4 + 4 unequal charges on the sphere S² with the Gaussian core exp(−3r²)

8 classical particles lie on the unit sphere in ℝ³: 4 of kind A with charge q = 1 and 4 of kind B with charge q = 3. A pair at chord distance r has the energy qq′ times exp(−3r²). Enclose the lowest total energy E₀.

Bounds are rounded outwards (lower ones down, upper ones up). Unless stated otherwise, gaps come from the printed bounds.

With t = x·y = 1 − r²/2, two unit charges have f(t) = exp(6t − 6). The zonal polynomials of S² are P₁ = t, P₂ = (3t² − 1)/2, P₃ = (5t³ − 3t)/2, P₄ = (35t⁴ − 30t² + 3)/8, … By the addition theorem, Σ_ij z_i z_j P_k(t_ij) ≥ 0 for any weights z.

First take z = q. Then any h = Σ c_k P_k ≤ f with c₁, c₂, … ≥ 0 gives E₀ ≥ [256c₀ − 40h(1)]/2, as Σq = 16 and Σq² = 40. That is the Delsarte–Yudin problem for M = 32/5 ≈ 6.4 equal particles. If their low multipoles vanished, a particle's partners would have Σ t^j = M⟨t^j⟩ − 1, with the uniform average ⟨t^j⟩, that is −1, 1.1333, −1, 0.28, … The best h of degree m touches f at the nodes t of their Gauss or Radau rule, with weights w, and proves 20 Σ w f. The table uses the unrounded t and w.
m | t (w) | f(t) | lower bound
1 | −5/27 (5.4) | 0.0008160 | 0.088
2 | −1 (1.13), 1/33 (4.27) | 6.144×10⁻⁶, 0.002973 | 0.254
3 | −0.895 (1.39), 0.062 (4.01) | 1.151×10⁻⁵, 0.003597 | 0.288

A single h touches f at the same t for all pairs, whatever their charges. Instead give pairs of the kinds a and b their own h_ab = c_ab + Σ G_k[a, b] P_k ≤ f. If the matrices G_k are positive semidefinite, each multipole term T_k = ½ Σ_ij q_i q_j G_k[a_i, a_j] P_k(t_ij) is nonnegative, and E is a constant plus Σ_pairs qq′(f − h_ab) + Σ T_k. A certificate of degree 3, checked in interval arithmetic, is
h_AA = 0.033882 + 0.09064 P₁ + 0.08588 P₂ + 0.04712 P₃
h_AB = 0.020591 + 0.04699 P₁ + 0.03943 P₂ + 0.01583 P₃
h_BB = 0.011505 + 0.02437 P₁ + 0.01811 P₂ + 0.00532 P₃
The G_k pass an exact positivity test, with determinants 8.4×10⁻⁷, 5.6×10⁻⁷, 9.0×10⁻⁸. The constant is qq′c_ab for each pair, less ½q² Σ_k G_k[a, a] for each particle:
E₀ ≥ 6 × 0.033882 + 48 × 0.020591 + 54 × 0.011505 − 2 × 0.22364 − 18 × 0.0478 = 0.50525.

Semidefinite programs give the best certificates. The middle columns are the dual optimum's nearest shell with at least 0.05 partners, as t (partners), and are uncertified.
degree | A around A | A around B | B around B | lower bound | seconds
1 | −0.036 (3) | −0.132 (4) | −0.229 (3) | 0.099 | 0.07
2 | 0.259 (2.86) | 0.116 (2.7) | −0.025 (2.67) | 0.331 | 0.08
3 | 0.43 (1.86) | 0.216 (2.36) | 0.035 (2.3) | 0.5055 | 0.1
4 | 0.43 (1.86) | 0.216 (2.36) | 0.035 (2.3) | 0.5055 | 0.1
7 | 0.43 (1.83) | 0.216 (2.39) | 0.036 (2.28) | 0.5055 | 0.2
14 | 0.429 (1.83) | 0.215 (2.39) | 0.039 (2.26) | 0.5059 | 0.3

The best of 800 numerical descents (point group D2d) has its nearest pairs in these ranges (up to four in a row).
pairs | t (partners) | energy of all such pairs
A around A | 0.44 (1), −0.72 (2) | 0.07003
A around B | 0.29 (1), 0.22 (2), −0.73 (1) | 0.39401
B around B | −0.07 (2), −0.86 (1) | 0.05885
So 0.5059 ≤ E₀ ≤ 0.5229. Relative to the upper bound, the gap is 45% with a single h of degree 3, and with matrices 81% at degree 1, 37% at 2, 3.3% at 3, 3.3% at 4, 3.3% at 7 and 3.3% at 14.

From unrounded values, the last gap comes from f − h on BB pairs (45%), f − h on AB pairs (35%), f − h on AA pairs (11%), T₂ (7%) and other terms, each no larger (2% in all). In the degree-14 certificate, the top eigenvectors of G₁, G₂, …, times the charges, weight a B 1.55, 1.37, 1 times as much as an A, against the charge ratio 3.